A random-field ferromagnet on the diamond lattice, repeating every 16 sites

The infinite diamond lattice has sites (0,0,0), (1,1,1), repeated with periods (2,2,0), (2,0,2) and (0,2,2), with metric R² = x² + y² + z². Spins σ = ±1 have H = −Σ J σσ′ − Σ η σ, with bonds on the pairs at R² = 3. The couplings have periods (4,4,0), (4,0,4) and (0,4,4). A cell's sites are a (0,0,0), b (2,2,0), c (1,1,1), d (3,3,1), e (2,0,2), f (0,2,2), g (4,2,2), h (2,4,2), i (3,1,3), j (1,3,3), k (5,3,3), l (3,5,3), m (2,2,4), n (4,4,4), o (3,3,5), p (5,5,5). Two letters name a bond, which may cross into the next cell. Unless listed, J = 1 and η = 0.

Sample 1: η = −1 on b; η = 1 on k; η = 2 on c, g; η = −3 on d, f, i; η = 3 on m; η = −4 on e, l; η = 4 on o.
Sample 2: η = −1 on b; η = −2 on o; η = 2 on d, k, p; η = −3 on n; η = 3 on g; η = 4 on j.
Sample 3: η = −1 on j; η = −2 on o; η = 2 on p; η = −3 on a, c; η = 3 on e, h, i, l; η = −4 on b, k, m; η = 4 on n.
Sample 4: η = −1 on e, g, k, l; η = 1 on o; η = 2 on b; η = −3 on i; η = 3 on c; η = −4 on j; η = 4 on n.

Bound each sample's ground-state energy per cell, E₀, over all configurations of the infinite lattice.

Per cell, E = −S + 2W, where S is the sum of the strengths |J| and |η|, and W is that sum over the broken (positive) terms. A path of bonds between opposite fields, written [a…b], must break a bond or an end's field. If such paths are weighted so that those through each term add to at most its strength, their total weight is at most W. Those tried here repeat no letter and have at most 6 terms.

Sample 1 has S = 62. Its shortest candidates have 3 terms ([bc], [bk], [ce], [cf], [dg], [ek], [eo], [fo], [gi], [im]), and the best weights give W ≥ 8. Breaking dg, eo, fo, gi, im, c, k in every cell (a single letter is a field) would pay for these, but gives [bkg] no break. Allowing up to 4, 5 terms (34, 94 candidates) gives 10, 11.
The certificate puts weight 1 on [bc], [ce], [dg], [eo], [ek], [fo], [gi], [im], [fjm], [lno], [lhpm]. So E₀ ≥ −62 + 2·11 = −40.
Setting σ = +1 only on m, o breaks eo, fo, im, jm, mp, no, c, g, k, so W = 11 and E₀ = −40. The shortest paths proved 73% of W. A ground state can break terms with spare strength only at zero density, and here these are ac, ad, ai, aj, bd, bk, bl, cf, dh, ei, fl, gk, gp, hj, kn, mo, np, d, e, f, i, l, o.

Sample 2 has S = 51. Its shortest candidates have 3 terms ([bd], [bk], [kn], [np]), and the best weights give W ≥ 3. Breaking kn, np, b in every cell would pay for these, but gives [jfo] no break. Allowing up to 4, 5 terms (14, 56 candidates) gives 5, 6.
The certificate puts weight 1 on [bd], [kn], [np], [jfo], [keo], [jmon]. So E₀ ≥ −51 + 2·6 = −39.
Setting σ = +1 on the whole cell breaks b, n, o, so W = 6 and E₀ = −39. The shortest paths proved 50% of W.

Sample 3 has S = 71. Its shortest candidates have 3 terms ([ai], [bl], [ce], [ek], [eo], [hj], [im], [kn], [mp], [no]), and the best weights give W ≥ 10. Breaking ai, bl, ce, ek, eo, hj, im, kn, mp, no in every cell would pay for these, but gives [adh] no break. Allowing up to 4, 5 terms (48, 144 candidates) gives 13, 14.
The certificate puts weight 1 on [ai], [bl], [ce], [eo], [ek], [hj], [im], [kn], [mp], [no], [adh], [cfl], [kgp], [bdgi]. So E₀ ≥ −71 + 2·14 = −43.
Setting σ = +1 only on h, l, n, p breaks bl, dh, fl, gp, hj, kn, mp, no, e, i, so W = 14 and E₀ = −43. The shortest paths proved 71% of W. Strength is spare on ac, aj, bc, bk, ei, fj, fo, hl, hp, jm, ln, mo, np, a, b, c, h, k, l, m, n.

Sample 4 has S = 53. Its shortest candidates have 3 terms ([bk], [bl], [ce], [eo], [kn], [ln]), and the best weights give W ≥ 3. Breaking e, k, l in every cell would pay for these, but gives [bdg] no break. Allowing up to 4, 5 terms (30, 84 candidates) gives 8, 10.
The certificate puts weight 1 on [bk], [ce], [ln], [cfj], [caj], [gkn], [jmo], [bdai], [ieon], [jhpn]. So E₀ ≥ −53 + 2·10 = −33.
Setting σ = −1 on the whole cell breaks b, c, n, o, so W = 10 and E₀ = −33. The shortest paths proved 30% of W. Strength is spare on bc, bl, dg, dh, ek, fl, fo, gi, gp, hl, im, mp, i.

All this took 0.1 s, with the cell's paths already listed.